Entropy of the four-colouring problem on a two-dimensional net with coordination 4, 5 and 7

The infinite net has sites A, B and C in each cell (x,y). The bonds are A–A(0,1), A–B, A–B(0,−1), A–B(0,1), A–C, A–C(0,−1), B–C(1,0), C–C(0,1) and their translates, where a bare letter means cell 0. Each site has one of the colours a, b, c, d, and δᵢⱼ is 1 for equal colours and 0 otherwise. The Boltzmann weight has a factor (1 − δᵢⱼ) for each bond. Z sums these weights on a box of N sites with free boundaries. Bound p = lim (ln Z)/N, the entropy per site.

Bounds are rounded outwards (lower ones down, upper ones up). Gaps and percentages come from the printed numbers.

Label sublattices by y mod 2, and give the states a, b, c, d independent probabilities (0, 1, 0, 0) on A₀; (0, 0, 1, 0) on A₁; (1, 0, 0, 0) on B₀ and C₁; (0, 0, 0, 1) on B₁ and C₀, which breaks no exclusion. No state has an entropy above p, so p ≥ 0.0000.

Order the sites by y, then x, then letter, and write the weight as a product of one factor W per site, which depends on that site and on a few earlier ones, its shield. Summing over the last site turns its W into a number R(shield), and so on backwards, so each site multiplies Z by between min R and max R. Moving a positive factor from some sites in one W to their translates in another leaves p unchanged, and can make R more even. Each site is numbered 0, and its shield 1, 2, … is the first k of its list, but always includes those before the semicolon, with which it interacts.
A: C(0,−1), B(0,−1), A(0,−1); B(−1,0), C(1,−1), A(−1,0), A(1,−1), B(1,−1), C(−1,0)
B: A, A(0,−1); C(1,−1), A(1,−1), B(1,−1), B(−1,0), C(0,−1), A(−1,0), C(2,−1)
C: A, B(−1,0), C(0,−1); B, A(−1,0), C(−1,0), C(1,−1), A(1,−1), B(1,−1)
Shield states are listed up to permuting the colours. States that break an exclusion within the shield cannot occur, and are left out.

With nothing moved, only the sites that interact with site 0 matter.
A: With the exclusion already obeyed on 1–3 and 2–3, W = (1 − δ₀₁)(1 − δ₀₂)(1 − δ₀₃), so R(aab) = 2, R(abc) = 1.
B: With the exclusion already obeyed on 1–2, W = (1 − δ₀₁)(1 − δ₀₂), and R = 2 always.
C: With the exclusion already obeyed on 1–3, W = (1 − δ₀₁)(1 − δ₀₂)(1 − δ₀₃), so R(aab) = R(abb) = 2, R(abc) = 1.
Hence 1 × 2 × 1 ≤ e^(3p) ≤ 2 × 2 × 2, and 0.231 ≤ p ≤ 0.694.

At k = 4, move factors from 1,2 of A to 0,4 of C.
A: With the exclusion already obeyed on 1–3 and 2–3, W = (1 − δ₀₁)(1 − δ₀₂)(1 − δ₀₃) · (1/2)^δ₁₂, and R = 2×1/2 = 1 always.
B: With the exclusion already obeyed on 1–2 and 3–4, W = (1 − δ₀₁)(1 − δ₀₂), and R = 2 always.
C: With the exclusion already obeyed on 1–3 and 1–4, W = (1 − δ₀₁)(1 − δ₀₂)(1 − δ₀₃) · 2^δ₀₄, so R(aabb) = R(abbb) = R(abcd) = 2, R(aabc) = R(abbc) = 2 + 1 = 3, R(abcb) = R(abcc) = 1.
Hence 1 × 2 × 1 ≤ e^(3p) ≤ 1 × 2 × 3, and 0.231 ≤ p ≤ 0.598.

Next, arbitrary moved factors are optimized for each side separately, the lower one by a local search. The upper bound is then the Markov entropy decomposition, which replaces the entropy per site by that of a site given its shield. Gaps are relative to Δ ≈ 0.426, the midpoint of the best bounds.
k | shield states | p ≥ | p ≤ | gap/Δ | time
2 | 6 | 0.231 | 0.694 | 109% | 0.06 s
3 | 8 | 0.231 | 0.694 | 109% | 0.06 s
4 | 21 | 0.231 | 0.590 | 84% | 0.07 s
5 | 57 | 0.231 | 0.562 | 78% | 0.07 s
6 | 184 | 0.336 | 0.526 | 45% | 0.1 s
7 | 525 | 0.370 | 0.473 | 24% | 0.2 s
8 | 1,569 | 0.400 | 0.453 | 12% | 1 s
9 | 4,701 | 0.403 | 0.449 | 11% | 9 s

Adding B(1,−1) for A, A(−1,0) for B and A(1,−1) for C at k = 8 divides the gap by 1.9, while adding C(1,−1) for B at k = 3 doesn't change it to the digits shown. The Bethe approximation, 0.6191, lies 40% of Δ above the best upper bound. At k = 7, the upper bound is 0.694 with nothing moved, no better with one-site factors, 0.511 with pairs, 0.501 with triples, 0.474 with four-site factors and 0.473 with all.